Weighted clusters for a compass-type model on the Pt₃O₄ net, K = (−1, −1, −1)

Spins 1/2 with Pauli matrices σ = (X, Y, Z) sit on the infinite Pt₃O₄ net (four- and three-coordinated sites). Its 3D cell has 14 sites (A1 to A4, B1, B2, C1 to C8), and C6(0,−1,1) is C6 shifted by (0,−1,1) cells. Each cell's 24 bonds form three symmetry classes:
class 1, K₁ = −1: x-bonds A1–C1, A1–C2, A2–C3, A2–C4, A3–C5, A3–C8, A4–C6(0,−1,1), A4–C7 (making three-site paths)
class 2, K₂ = −1: y-bonds A1–C7, A2–C2(0,−1,0), A3–C3, A4–C5(0,−1,0); z-bonds A1–C6(0,0,1), A2–C1, A3–C4(0,1,0), A4–C8 (making three-site paths)
class 3, K₃ = −1: y-bonds B1–C4(1,1,0), B1–C6, B2–C1(−1,0,0), B2–C8(0,0,−1); z-bonds B1–C2, B1–C5(1,0,−1), B2–C3, B2–C7(−1,0,−1) (making four-arm stars)
H = Σ K σᵞᵢσᵞⱼ counts each bond once. Here γ is the bond's own axis. Bound the ground-state energy per site, e.

Bounds are rounded outwards (lower ones down, upper ones up). Gaps and percentages come from the printed numbers.

Let k₁, k₂, k₃ be the means of ⟨σᵞσᵞ⟩ over each class. Then e = −(4/7)k₁ − (4/7)k₂ − (4/7)k₃. A symmetry that permutes the bonds' axes permutes X, Y and Z with them, by a rotation that includes time reversal if the permutation is odd. A site's half of its bonds splits by axis into anticommuting sums, with norms (1, 0.5, 0.5) at A1, (1, 1) at B1 and (0.5, 0.5, 0.5) at C1. Their squares add, so e ≥ −(2/7)√(1² + 0.5² + 0.5²) − (1/7)√(1² + 1²) − (4/7)√(0.5² + 0.5² + 0.5²) ≥ −1.0469.

Any state bounds e from above. These repeat a unit along the given cell vectors, perhaps with commuting or disjoint gates on top, so that interval arithmetic can evaluate them on the infinite lattice.
optimized unit | repeated by | e ≤
14 unentangled spins | (1,0,0) (0,1,0) (0,0,1) | −0.6998
14 spins with 24 commuting gates exp(−iθSᶻSᶻ), one a bond, in local axes | (1,0,0) (0,1,0) (0,0,1) | −0.8420
one 16-site and one 12-site cluster | (1,0,0) (0,2,0) (0,0,1) | −0.8086
one 14-site cluster joined by two 4-site and two 3-site gates | (1,0,0) (0,1,0) (0,0,1) | −0.8606

For Anderson's cluster bound, spread one cell's total couplings, −8 for k₁, −8 for k₂ and −8 for k₃, over the matching terms in a cluster, to make an operator W. Averaged over its symmetry copies, ⟨W⟩ = 14e in the ground state, so e ≥ λ/14 for its lowest eigenvalue λ. The weights can be tuned, and other terms added with weights that cancel over equivalent places, since neither changes that average. These are five of 35 clusters tried with tuned weights, each the best trade-off of bound and simplicity in its size range, except IV, picked as a weaker contrast:
I, a class-3 bond with four of its five neighbours: B1, C4(1,1,0), C2, C5(1,0,−1), A2(1,1,0), A3(1,0,0)
II, C1 with its three neighbours and four further sites: C1, A1, A2, B2(1,0,0), C2(0,−1,0), C3, C3(1,0,0), C7(0,0,−1)
III, A1 with its four neighbours and six further sites: A1, C1, C2, C7, C6(0,0,1), A4, A4(0,1,0), B1, B2(1,0,0), B1(0,0,1), B2(1,0,1)
IV, an octagon with two of its twelve neighbours and one further site: A1, C1, B2(1,0,0), C7(0,0,−1), A1(0,0,−1), C6, B1, C2, C3(1,0,0), C4(1,1,0), A3(1,0,0)
V, B1 with its four neighbours and eight further sites: B1, C2, C6, C4(1,1,0), C5(1,0,−1), A1(0,0,−1), A2(0,1,0), A3(1,0,0), A4(1,1,−1), A1, A2(1,1,0), A3(1,0,−1), A4(0,1,−1)

The table has certified lower bounds on e, with the number of free weights in brackets. The gap is from a row's best bound to the best trial state's energy, relative to that energy's magnitude, 0.8606.
cluster | sites | bonds by class | equal weights | tuned weights | added pair terms | added four-site terms | gap | seconds
I | 6 | 1+1+3 | −1.2043 | −0.9898 (2) | −0.9898 (9) | none free | 15% | 0.2
II | 8 | 2+2+3 | −1.1523 | −0.9898 (4) | −0.9898 (16) | not run | 15% | 0.4
III | 11 | 4+2+4 | −0.9968 | −0.9731 (2) | −0.9731 (12) | not run | 13% | 1
IV | 11 | 2+4+6 | −1.2310 | −1.1814 (3) | −1.1814 (24) | not run | 37% | 2
V | 13 | 4+4+4 | −0.9658 | none free | −0.9658 (4) | not run | 12% | 7
The 8 sites of II beat the 11 of IV by 0.1916.

Number the sites of V from 1 to 13. Equal weights put −2 for k₁ on 2–10, 3–13, 4–11, 5–12; −2 for k₂ on 2–7, 3–6, 4–8, 5–9; −2 for k₃ on 1–2, 1–3, 1–4, 1–5. Interval Cholesky factorization proves W ≥ −13.5201, so e ≥ −0.9658.

So −0.9658 ≤ e ≤ −0.8606, which is 0.1608 to 0.2660 below the unentangled state's −0.6998. Diagonalizing 14 sites with periods (1,0,0) (0,1,0) (0,0,1) gives an uncertified −0.8894.
uncertified mean | optimum of cluster V | best trial state | difference × coefficient in e
k₁ | 0.6177 | 0.6682 | −0.0289
k₂ | 0.6177 | 0.3392 | 0.1591
k₃ | 0.4547 | 0.4988 | −0.0252
The last column adds up to 0.1050, which differs from cluster V's gap of 0.1052 owing to rounding.

Retuning cluster III, without added terms, at other values of K₃ gives these bounds, beside its uncertified means:
K₃ | e ≥ | k₁ | k₂ | k₃
−1.75 | −1.2794 | 0.45 | 0.41 | 0.79
−1.5 | −1.1698 | 0.50 | 0.44 | 0.74
−1.25 | −1.0677 | 0.55 | 0.47 | 0.68
−0.75 | −0.8848 | 0.61 | 0.49 | 0.59
−0.5 | −0.8041 | 0.66 | 0.48 | 0.53
0 | −0.6999 | 0.82 | 0.41 | 0.00
Used as a trial state at another K₃, the original ground state has energy e + ((4/7)k₃)(K₃ + 1), which can't be below that row's bound. Since e ≤ −0.8606, K₃ = 0 gives k₃ ≥ (−0.6999 + 0.8606)/(4/7) ≥ 0.281 and K₃ = −1.75 gives k₃ ≤ (−1.2794 + 0.8606)/(−3/7) ≤ 0.978.